Bounds on the charge gap of a 12-site piece of the square lattice in the extended Hubbard model

The sites, with one orbital each, lie on a square grid:

 1   2   3   4   5
         6       7   8   9
        10  11  12

The 12 nearest-neighbour bonds are 1–2–3–4–5, 7–8–9, 10–11–12, 3–6, 5–7, 6–10 and 7–12. The Hamiltonian is H = −t Σ hᵢⱼ + U Σ nᵢ↑nᵢ↓ + V Σ (nᵢ − 1)(nⱼ − 1), where hᵢⱼ = Σσ (c†ᵢσ cⱼσ + h.c.) hops along a bond. Here t = 1, U = 12 and V = 3 on the bonds, so energies are in units of t.

E(N) is the lowest energy of this finite lattice model with N electrons and any spin. We bound Δ = E(13) + E(11) − 2E(12).

Bounds are rounded outwards (lower ones down, upper ones up). Differences and percentages come from the printed numbers.

The one-electron levels are ±2.1796, ±1.8217, ±1.4882, ±1, ±0.8462 and 0 (twice), so 12 free electrons leave an open shell, with two in the two orbitals at 0. The interaction alone is least for occupations such as 111111111110, 111111111111 and 211111111111, with 11, 12 and 13 electrons. The graph is bipartite, so particle–hole symmetry gives E(13) = E(11) + 12.

energy | N = 11 | N = 12 | N = 13 | second difference
free electrons | −14.6714 | −14.6714 | −14.6714 | 0.0000
least interaction energy | 0 | 0 | 12 | 12
best determinant found (upper bounds) | −3.851 | −2.616 | 8.149 | 9.530
Lanczos vector (upper bounds) | −5.311 | −3.529 | 6.689 | 8.436

The Lanczos vectors have spins 1/2, 0 and 1/2. To prove Δ > 0, lower bounds on E(11) and E(13) must add up to more than 2×(−3.529) = −7.058. For each N we minimize ⟨H⟩ over moments for which ⟨A†B⟩ is a positive semidefinite matrix and ⟨A†(Σnᵢ − N)⟩ = 0, averaging over the symmetry (1↔9, 2↔8, 3↔7, 4↔5, 6↔12, 10↔11), and verify the dual solution in interval arithmetic. For N = 11 and 13 every multiplet has a member with total Sᶻ = ½, so that is fixed too. Rung 0 draws A and B from 1, cᵢσ, nᵢ, nᵢ↑nᵢ↓, cᵢ↑cᵢ↓ and the spins Sᵢ, and each later rung adds a family, all together with adjoints, spin-rotated images and i ↔ j.

rung | added | most moments | seconds | E(11) ≥ | E(12) ≥ | E(13) ≥ | Δ ≥ | Δ ≤
0 | – | 468 | 0.3 | −17.265 | −14.672 | −5.265 | −15.472 | 30.722
1 | nᵢ↓cᵢ↑ on the 12 sites | 672 | 0.6 | −10.902 | −6.538 | 1.098 | −2.746 | 14.454
2 | c†ᵢσ cⱼσ′ and cᵢσ cⱼσ′ on the 12 bonds | 1826 | 7.1 | −8.242 | −4.591 | 3.758 | 2.574 | 10.560
3 | Sᶻᵢcⱼ↑ + S⁻ᵢcⱼ↓ on the 12 bonds | 2524 | 14 | −7.881 | −4.121 | 4.119 | 3.296 | 9.620
4 | nᵢcⱼ↑ on the 12 bonds | 3666 | 42 | −7.033 | −4.050 | 4.967 | 4.992 | 9.478

Rung 2 is the first to prove Δ > 0. By the last, 12 electrons are favoured over both 11 and 13 for every chemical potential between −3.529 + 7.033 = 3.504 and 4.967 + 3.529 = 8.496. Rung 4 shows that the determinants' 9.530 is too high. The last brackets on the three energies are 1.722, 0.521 and 1.722 wide, which makes that on Δ 4.486 wide, or 53% of the trial states' |Δ|.

Rung 3 gives these bounds when it is told less about the sector.

rung 3 with | E(11) ≥ | E(12) ≥ | E(13) ≥ | Δ ≥ | Δ ≤
no condition on Sᶻ | −7.947 | −4.121 | 4.053 | 3.164 | 9.620
only ⟨Σnᵢ⟩ = N | −7.947 | −4.121 | 4.053 | 3.164 | 9.620

These are some of the last rung's uncertified moments, with the symmetry-averaged trial states' in brackets.

moment | N = 11 | N = 12 | N = 13
⟨n₁⟩ | 0.967 (0.969) | 1.000 (1.000) | 1.033 (1.031)
⟨n₂⟩ | 0.939 (0.951) | 1.000 (1.000) | 1.061 (1.049)
⟨n₃⟩ | 0.873 (0.851) | 1.000 (1.000) | 1.127 (1.149)
⟨n₄⟩ | 0.903 (0.874) | 1.000 (1.000) | 1.097 (1.126)
⟨n₆⟩ | 0.904 (0.922) | 1.000 (1.000) | 1.096 (1.078)
⟨n₁₀⟩ | 0.914 (0.932) | 1.000 (1.000) | 1.086 (1.068)
Σ⟨nᵢ↑nᵢ↓⟩ | 0.402 (0.335) | 0.401 (0.352) | 1.402 (1.335)

Around other electron numbers, rung 3 gives:

N | E(N) ≥ | E(N) ≤ | Δ ≥ | trial Δ | Δ ≤
8 | −10.408 | −7.612 | – | – | –
9 | −10.664 | −7.445 | −5.479 | 0.387 | 6.825
10 | −9.961 | −6.891 | −4.763 | 1.026 | 7.166
11 | −7.881 | −5.311 | −3.460 | 0.202 | 5.342
12 | −4.121 | −3.529 | 3.296 | 8.436 | 9.620
13 | 4.119 | 6.689 | −3.460 | 0.202 | 5.342
14 | 14.039 | 17.109 | −4.763 | 1.026 | 7.166
15 | 25.336 | 28.555 | −5.479 | 0.387 | 6.825
16 | 37.592 | 40.388 | – | – | –